Handy–Bessis bounds for the well x⁸ − x⁶ − 0.5x⁵ − x³

A particle on the whole line has H = ½p² + V, with V = x⁸ − x⁶ − 0.5x⁵ − x³ and ħ = m = 1. Bound the lowest level, E₀.

Bounds, including derived ones, are rounded outwards (lower ones down, upper ones up). Widths come from the printed numbers.

The lowest state has no node, so μₜ = ∫xᵗψ dx are the moments of a positive measure. For a test function h, (H − E)h = R with
  R = −0.5h″ + (x⁸ − x⁶ − 0.5x⁵ − x³ − E)h.
At E = E₀, ∫Rψ dx = 0. Taking h = xᵗ gives
  μₜ₊₈ − μₜ₊₆ − 0.5μₜ₊₅ − μₜ₊₃ − Eμₜ − 0.5t(t − 1)μₜ₋₂ = 0
With μ₀ = 1, in terms of E, μ₁, μ₂, μ₃, μ₄, μ₅, μ₆ and μ₇,
  μ₈ = E + μ₃ + 0.5μ₅ + μ₆
  μ₉ = Eμ₁ + μ₄ + 0.5μ₆ + μ₇
  μ₁₀ = 1 + E + Eμ₂ + μ₃ + 1.5μ₅ + μ₆ + 0.5μ₇
  μ₁₁ = 0.5E + 3μ₁ + Eμ₁ + 0.5μ₃ + Eμ₃ + μ₄ + 0.25μ₅ + 2μ₆ + μ₇

Their Hankel matrix must be positive. For instance,
  μ₆μ₈ − μ₇² = Eμ₆ + μ₃μ₆ + 0.5μ₅μ₆ + μ₆² − μ₇² ≥ 0
Where that fails, some h has R > 0, which the integral above forbids at E₀. At E = −0.4,
  h = x⁶ − 5x⁴ − 2x³ + 4x² + 3.8x + 11.4
  h″ = 30x⁴ − 60x² − 12x + 8
  R = x¹⁴ − 6x¹² − 2.5x¹¹ + 9x¹⁰ + 7.3x⁹ + 8.4x⁸ − 0.8x⁷ − 10.9x⁶ − 9.7x⁵ − 20.8x⁴ − 12.2x³ + 31.6x² + 7.52x + 0.56
R is positive, with minimum 0.13 at x ≈ −0.113. As h > 0 too, the local energy E + R/h exceeds E, and E₀ > −0.4 (Barta).
At E = 1,
  h = x⁶ − 10x⁴ + 36x² − 38
  h″ = 30x⁴ − 120x² + 72
  R = x¹⁴ − 11x¹² − 0.5x¹¹ + 46x¹⁰ + 4x⁹ − 74x⁸ − 8x⁷ + 37x⁶ − 17x⁵ − 5x⁴ + 38x³ + 24x² + 2
R is positive, with minimum 2.0 at x = 0. Here h changes sign at x ≈ ±1.33. Kept only where h < 0, so that hR < 0, the test function is a trial state of energy below E, so E₀ < 1.
The table has the best bounds found as more moments are used, each with an exactly checked h. Diagonalization guides the search for E. The interval's width is relative to the first excitation energy, E₁ − E₀ ≈ 1.63.

moments up to | matrix size | E₀ | width | seconds
x⁸ | 5 | ≥ −1.80 | — | 0.02
x¹⁰ | 6 | ≥ −1.80 | — | 0.03
x¹² | 7 | ≥ −1.22 | — | 0.03
x¹⁴ | 8 | [−0.24, 0.74] | 0.60 | 0.03
x¹⁶ | 9 | [0.03, 0.59] | 0.34 | 0.03
x²⁰ | 11 | [0.15, 0.34] | 0.12 | 0.05
x²⁴ | 13 | [0.248, 0.285] | 0.023 | 0.08
x²⁸ | 15 | [0.2621, 0.2699] | 0.0048 | 0.1
x³² | 17 | [0.2646, 0.2662] | 9.8×10⁻⁴ | 0.2
x⁴⁰ | 21 | [0.265533, 0.265587] | 3.3×10⁻⁵ | 0.4

Any positive factor may multiply both the measure and the test function, which changes the recursion. With moments up to x²⁰, and factors scaled to the diagonalized state's size:

factor | E₀ | width
exp(−0.2x²) | [0.15, 0.314] | 0.10
exp(−0.5x²) | [0.16, 0.311] | 0.093
exp(−1.4x²) | [0.228, 0.37] | 0.087
exp(−0.1x⁴) | [0.20, 0.287] | 0.053
exp(−0.3x⁴) | [0.2606, 0.284] | 0.014
exp(−0.7x⁴) | [0.2634, 0.289] | 0.016

With the factor exp(−0.3x⁴),
  R = −0.5h″ + 1.2x³h′ + (x⁸ − 1.72x⁶ − 0.5x⁵ − x³ + 1.8x² − E)h
  μₜ₊₈ − 1.72μₜ₊₆ − 0.5μₜ₊₅ − μₜ₊₃ + 0.6(2t + 3)μₜ₊₂ − Eμₜ − 0.5t(t − 1)μₜ₋₂ = 0
At E = −0.4,
  h = x² + 3x + 5
  h′ = 2x + 3
  h″ = 2
  R = x¹⁰ + 3x⁹ + 3.28x⁸ − 5.66x⁷ − 10.1x⁶ − 3.5x⁵ + 1.2x⁴ + 4x³ + 9.4x² + 1.2x + 1
R is positive, with minimum 0.96 at x ≈ −0.0666. Also h > 0, so E₀ > −0.4.
At E = 0.4,
  h = x⁶ − 2.4x⁴ + 0.2x³ + 2.4x² − 4.4x − 6.5
  h′ = 6x⁵ − 9.6x³ + 0.6x² + 4.8x − 4.4
  h″ = 30x⁴ − 28.8x² + 1.2x + 4.8
  R = x¹⁴ − 4.12x¹² − 0.3x¹¹ + 6.528x¹⁰ − 4.544x⁹ − 1.728x⁸ + 8.768x⁷ − 3.06x⁶ + 1.93x⁵ + 0.44x⁴ − 6.78x³ + 1.74x² + 1.16x + 0.2
R is positive, with minimum 0.086 at x ≈ −0.168. Here h changes sign at x ≈ −1.21 and 1.74, so E₀ < 0.4.

moments up to | E₀ with this factor | width | seconds
x⁸ | ≥ −1.28 | — | 0.02
x¹⁰ | [−0.17, 1.25] | 0.87 | 0.03
x¹² | [−0.08, 0.77] | 0.52 | 0.04
x¹⁴ | [−0.06, 0.38] | 0.27 | 0.04
x¹⁶ | [0.16, 0.32] | 0.098 | 0.06
x²⁰ | [0.2606, 0.284] | 0.014 | 0.1
x²⁴ | [0.2629, 0.2663] | 0.0021 | 0.1
x²⁸ | [0.26550, 0.26588] | 2.3×10⁻⁴ | 0.2
x³² | [0.265531, 0.265582] | 3.1×10⁻⁵ | 0.3
x⁴⁰ | [0.2655720, 0.26557272] | 4.4×10⁻⁷ | 0.5

E₀ is concave in the coefficient of x⁵ in V, with slope ⟨x⁵⟩. The same method gives E₀ ≥ 0.2413067 at −0.55 and E₀ ≥ 0.2882256 at −0.45. The chords to E₀ ≤ 0.26557272 at −0.5 put ⟨x⁵⟩ in [0.453, 0.486], and diagonalization gives 0.469.

Perturbation theory about the oscillator 3.92x², whose lowest state is exp(−1.4x²), multiplies that state by 1 + h₁ + h₂ + …, with
  h₁ = (228000x + 893859x² + 212800x³ − 26250x⁴ + 47040x⁵ − 19600x⁶ − 58800x⁸)/1317120
Its partial sums, of the terms as rounded, compare with the best bounds on E₀ as follows.

order | energy term | sum | (sum − nearer bound)/(E₁ − E₀)
0 and 1 | ≈ 0.721 | 0.721 | 0.28
2 | ≈ −0.213 | 0.508 | 0.15
3 | ≈ 0.327 | 0.835 | 0.35
4 | ≈ −11.717 | −10.882 | −6.8
5 | ≈ 616.309 | 605.427 | 370

Let E* be the lowest level for V = x⁸ − x⁶ − 0.25x⁵ − x³. With test functions exp(−0.3x⁴) h,
  R = −0.5h″ + 1.2x³h′ + (x⁸ − 1.72x⁶ − 0.25x⁵ − x³ + 1.8x² − E)h
  μₜ₊₈ − 1.72μₜ₊₆ − 0.25μₜ₊₅ − μₜ₊₃ + 0.6(2t + 3)μₜ₊₂ − Eμₜ − 0.5t(t − 1)μₜ₋₂ = 0
  μ₈ = E − 1.8μ₂ + μ₃ + 0.25μ₅ + 1.72μ₆
  μ₉ = Eμ₁ − 3μ₃ + μ₄ + 0.25μ₆ + 1.72μ₇
  μ₁₀ = (2500 + 4300E − 7740μ₂ + 2500Eμ₂ + 4300μ₃ − 10500μ₄ + 3575μ₅ + 7396μ₆ + 625μ₇)/2500
At E = −0.2,
  h = x² + 10x + 40
  h′ = 2x + 10
  h″ = 2
  R = x¹⁰ + 10x⁹ + 38.28x⁸ − 17.45x⁷ − 71.3x⁶ − 11x⁵ − 5.8x⁴ − 10x³ + 72.2x² + 2x + 7
R is positive, with minimum 2.2 at x ≈ 1.16. Also h > 0, so E* > −0.2.
At E = 0.47,
  h = x⁶ − 2.5x⁴ + 0.4x³ + 3.3x² − 4x − 7.4
  h′ = 6x⁵ − 10x³ + 1.2x² + 6.6x − 4
  h″ = 30x⁴ − 30x² + 2.4x + 6.6
  R = x¹⁴ − 4.22x¹² + 0.15x¹¹ + 7.6x¹⁰ − 5.063x⁹ − 4.176x⁸ + 8.555x⁷ − 3.642x⁶ + 0.71x⁵ + 4.035x⁴ − 4.788x³ + 0.129x² + 0.68x + 0.178
R is positive, with minimum 0.091 at x ≈ −0.192. Here h changes sign at x ≈ −1.28 and 1.69, so E* < 0.47.
Moments up to x⁴⁰ put E* in [0.36470252, 0.36470295], and E* − E₀ in [0.09912980, 0.09913095].